The ground-state spin of spins 1/2 on a polyhedron of 8 triangles and 3 hexagons

All 12 sites have spin s = 1/2. H = Σ J Sᵢ·Sⱼ over 21 bonds:
J = 1 on the path 1–2–…–12, 1–8, 1–10, 2–4, 3–5, 3–12, 4–6, 5–12, 7–9, 8–10, 9–11
Without diagonalizing, which total spin from 0 to 6 has the least energy E(S)? M is the total Sᶻ.

Bounds are rounded outwards (lower ones down, upper ones up). Differences and the percentage come from the printed bounds.

Lieb–Mattis fails on the loop 1–8–10–1, with its 3 antiferromagnetic bonds. A best collinear state turns 2, 3, 6, 8, 11 down and frustrates 1–10, 2–3, 4–5, 5–12, 7–9, 9–10, for an energy −5.25 + 2×1.5 = −2.25 and |M| = 1. Others tie with it at |M| = 0.

S(A) sums the spins on the sites A, and a ⊗ b → c gives the sizes of two spins and of their sum. In a coupled state Sᵢ acts as gᵢS(A) (projection theorem), with g = 1 at first. Joining A to B adds the energy K times the product S(A)·S(B), where K = Σ J gᵢgⱼ over the bonds between them:
  Align S(3,5) to 1: g = 1/2, inner bonds 1×0.25 = 0.25.
  Align S(4,12) to 1: g = 1/2.
  Align S(8,11) to 1: g = 1/2.
  Align S(9,10) to 1: g = 1/2, inner bonds 1×0.25 = 0.25.
  S₁ with S₂, 1/2 ⊗ 1/2 → 0: product (0 − 0.75 − 0.75)/2 = −0.75, K = 1, energy −0.75.
  S₆ with S₇, 1/2 ⊗ 1/2 → 0: product (0 − 0.75 − 0.75)/2 = −0.75, K = 1, energy −0.75.
  S(8,11) with S(9,10), 1 ⊗ 1 → 0: product (0 − 2 − 2)/2 = −2, K = 4×1×(1/2)×(1/2) = 1, energy −2.
  S(3,5) with S(4,12), 1 ⊗ 1 → 0: product (0 − 2 − 2)/2 = −2, K = 4×1×(1/2)×(1/2) = 1, energy −2.
So min E ≤ 2×0.25 − 2×0.75 − 2×2 = −5, with S = 0. A matrix-product state certifies E(0) ≤ −5.5189. Any sector with a lower bound above that is out.

Split H − (11/4)M into solvable pieces, whose minima add up to a lower bound. M′ is a piece's own M:
  S₁·S₂ − M′ is least at 1/2 ⊗ 1/2 → 0: −3/4 − 1×0 = −3/4; likewise S₆·S₇ and S₁₁·S₁₂
  (1/6) S₃·S(2,12) − (1/4)M′ is least at 1/2 ⊗ 1 → 1/2: (1/6)×(−1) − (1/4)×(1/2) = −7/24; likewise S₄·S(2,6), S₅·S(6,12), S₈·S(1,7), S₉·S(7,11) and S₁₀·S(1,11)
  (5/12) S(1,8,10)² − (5/4)M′ is least at spin 1/2: (5/12)×(3/4) − (5/4)×(1/2) = −5/16; likewise S(2,3,4)², S(3,5,12)², S(4,5,6)², S(7,8,9)² and S(9,10,11)²
  (1/12) S(3,4,5)² is least at spin 1/2: (1/12)×(3/4) = 1/16; likewise S(8,9,10)²
Bonds in several pieces get their full J: 5/6 + 1/6 = 1 on 1–8, 3–4 (and bonds equivalent by symmetry). The pieces' fields total 5/4 + 1 + 2×1/4 = 11/4 on 1, 2, 6, 7, 11, 12; 2×5/4 + 1/4 = 11/4 on 3, 4, 5, 8, 9, 10. Subtract the squares' s(s+1) terms, 6. The sum is −3×3/4 − 6×7/24 − 6×5/16 + 2×1/16 − 6 = −47/4, so at M = S, E(S) ≥ −47/4 + (11/4)S. That reaches −5.5189 at S ≈ 2.27, and excludes S ≥ 3.

A moment bound minimizes ⟨H⟩ requiring only ⟨O†O⟩ ≥ 0 for spin polynomials O of a given degree (at degree 3, scalars and vectors on connected sites), and that S² acts as S(S+1) in the moments used. Optimality adds two facts about a sector's lowest state: ⟨[H, Sᵢ·Sⱼ×Sₖ]⟩ = 0, and ⟨[O, [H, O]]⟩ ≥ 0 for O = Σ c Sᵢ·Sⱼ. Certified bounds on E(S) (costs are for S = 0), with a dash where one wasn't run:
S | multiplets | degree 1 (10 moments, <0.1 s) ≥ | degree 2 (160, 0.1 s) ≥ | + optimality (160, 0.3 s) ≥ | + degree 3 (616, 0.8 s) ≥ | trial ≤
0 | 132 | −9.0001 | −5.6634 | −5.6288 | −5.5307 | −5.5189
1 | 297 | −8.5553 | −5.3720 | −5.3049 | −5.1725 | −5.0081
2 | 275 | −7.6637 | −4.4113 | – | – | –
The spins not listed are already excluded.

Degree 1 removes none; degree 2 removes S = 1 and 2. E(0) is enclosed to 0.0118 (0.21% of 5.5189). So the ground state has S = 0. The lowest level of another spin lies between −5.1725 + 5.5189 = 0.3464 and −5.0081 + 5.5307 = 0.5226 higher. In H − hM, no higher spin crosses before h = 0.3464.

Uncertified, symmetrized ⟨Sᵢ·Sⱼ⟩ at S = 0 in the last relaxation (trial state in brackets), for one bond of each symmetry class: −0.51 (−0.52) on 1–2, −0.21 (−0.21) on 1–8, −0.24 (−0.25) on 3–4.